The third Pᵉ level of four bosons on a centre of charge 10, by projecting the repulsion

Four identical spinless bosons of unit mass and charge −1 move around a fixed charge Z = 10. In the continuum and in atomic units, H = Σᵢ(pᵢ²/2 − 10/rᵢ) + Σᵢ<ⱼ 1/rᵢⱼ. The sector Pᵉ has L = 1 and even parity, with multiplets at E₁ ≤ E₂ ≤ …. Enclose E₃.

Bounds and ranges are rounded outwards (lower ends down, upper ends up), with the blocks' levels rounded down. The shares kept and each step's gap come from the printed numbers.

Without repulsion the orbitals lie at −50/n², and Pᵉ begins with 1s²2p3p at −118.056; 1s²2p4p at −115.625; 1s²2p5p at −114.5; 1s²2p6p at −113.889. So E₃ ≥ −114.5. As Z → ∞ the third level becomes 1s²2p5p. The hydrogenic Slater integrals of 1s²2p5p, in units of Z, are F⁰ = 5/8 for 1s²; F⁰ = 59/243, G¹ = 112/2187 for 1s2p; F⁰ = 0.03949, G¹ = 0.002787 for 1s5p; F⁰ = 0.03648, F² = 0.004795, G⁰ = 0.001446, G² = 0.001906 for 2p5p.

For a projector P on pair functions, Cauchy–Schwarz gives 1/r₁₂ ≥ P(P r₁₂ P)⁻¹P (Bazley). With a single function this replaces ⟨1/r₁₂⟩ by 1/⟨r₁₂⟩. At Z = 10 the six pairs of 1s²2p5p Pᵉ are:
pair | number | ⟨1/r₁₂⟩ | ⟨r₁₂⟩ | share kept
1s² S | 1 | F⁰ = 6.250 | 0.2188 | 73%
1s2p P° | 2 | F⁰ + G¹/3 = 2.599 | 0.5108 | 75%
1s5p P° | 2 | F⁰ + G¹/3 = 0.4042 | 3.653 | 68%
2p5p Pᵉ | 1 | F⁰ − F²/5 − G⁰ + G²/5 = 0.3446 | 3.695 | 79%
Summed over pairs, that keeps 9.30 of a repulsion of 12.6.

Let P cover all pairs from 1s, 2p–5p, so that a boson outside this set feels no repulsion. Lower all omitted orbitals of each l to the first of them, written for instance ≥3d (Fox). This comparison Hamiltonian splits into blocks. The inner block, with all four in the set, has 66 states, starting at −106.880, −105.481 and −104.728. The others have infinitely degenerate levels. Here are the lowest few, one for each symmetry of the core, which is named by its largest component:
1s² S + ≥3d, ≥3d: −95.398 − 50/9 − 50/9 ≥ −106.510
1s²2p P° + ≥6p: −103.803 − 50/36 ≥ −105.192
The first undercuts −104.728, so E₃ ≥ −106.510.

Next we add hydrogenic shells or compact orbitals r^(l+j) exp(−20r), j = 0, 1, …, whose one-boson levels are also replaced by lower bounds. Compact (1,1) means one s and one p in all. At each step E₃ lies above the lesser of the two block columns, and below full CI in the same orbitals, all verified in interval arithmetic. Gaps are relative to 11.700, the best CI energy's rise above −114.5, and times leave out the integrals and the other moves.
step | added | states | inner block's third level | lowest other block | CI | gap | seconds | other moves tried, and their gaps
1 | 1s, 2p–5p | 66 | −104.728 | S + ≥3d, ≥3d at −106.510 | −101.354 | 44% | 0.08 | –
2 | 6p–7p, 3d | 417 | −104.830 | P° + ≥8p at −104.559 | −102.521 | 20% | 0.1 | compact (1,1): 34%
3 | compact (1,1) | 819 | −103.694 | P° + ≥8p at −103.425 | −102.604 | 9.3% | 0.2 | 8p: 20%
4 | compact (2,2,1) | 1990 | −103.278 | P° + ≥8p at −103.015 | −102.704 | 4.9% | 0.3 | 8p: 9.2%
5 | compact (3,3,2,1) | 5376 | −103.094 | P° + ≥8p at −102.838 | −102.755 | 2.9% | 0.5 | 8p: 4.8%; 4d: 4.9%
6 | compact (5,4,3,2) | 13349 | −103.010 | P° + ≥8p at −102.759 | −102.780 | 2.0% | 1 | 8p: 2.9%; 4d: 2.9%
7 | compact (7,6,5,4,3) | 73299 | −102.928 | P° + ≥8p at −102.684 | −102.800 | 1.1% | 20 | 8p: 1.9%; 4d: 1.9%
Step 2 moves the limiting block's ≥3d to ≥4d for two bosons, worth 50(1/9 − 1/16 + 1/9 − 1/16) = 4.86, and the bound, now set by the inner block, gains 1.680. Thus −102.928 ≤ E₃ ≤ −102.800, from step 7.

These diagnostics are uncertified, and use unrounded values. The last CI state's repulsion of 10.8 comes mainly from the pair symmetries below. The fourth column is the share that the projection misses in each step's own CI state. The last is how far the third inner level, whichever state that then is, falls if this symmetry's repulsion is dropped.
symmetry | pairs | repulsion | missed at steps 1–7 | fall
S | 1.00 | 5.94 | 26%, 26%, 6.5%, 3.2%, 2.3%, 1.8%, 1.2% | 6.02
P° | 4.00 | 4.59 | 24%, 11%, 7.0%, 3.3%, 1.6%, 1.1%, 0.51% | 5.23
Pᵉ | 1.00 | 0.242 | 19%, 1.6%, 1.5%, 1.4%, 1.2%, 1.1%, 0.90% | 0.271
In all 0.10 is missed, 74% of it in S pairs, against a last gap of 0.128. Traces aside, the CI state (in brackets, the inner block's) has 1.999 (2.000) s and 2.000 (2.000) p bosons, and in unscreened orbitals it includes 60% (51%) 1s²2p6p, 21% (29%) 1s²2p5p, 8.7% (9.6%) 1s²2p4p and 3.8% (3.0%) 1s²3p6p.

A core with L = 0 and even parity can't couple with a free boson to Pᵉ. The Pᵉ continuum starts at the lowest P° level of three bosons, which a separate calculation puts in [−101.81, −101.80]. So E₃ is bound by 0.99 to 1.13. Step 7's other eigenvalues put E₁ in [−104.828, −104.688] and E₂ in [−103.518, −103.384]. With the inner block's next level in place of its third, the lower bound on E₄ first clears −102.800 at step 6, with −102.759, and reaches −102.684 at step 7, which proves E₄ − E₃ ≥ 0.116.

Beyond first order, Δ = E₃ + (229/200)Z² − 1.26003Z lies in [−1.029, −0.900]. Projection and CI at other charges give:
Z = 6 (1s, 2p–9p, 3d–4d, 4f + 25 compact): E₃ in [−34.618, −34.560], Δ in [−0.959, −0.900]
Z = 18 (1s, 2p–6p + 25 compact): E₃ in [−349.510, −349.141], Δ in [−1.211, −0.841]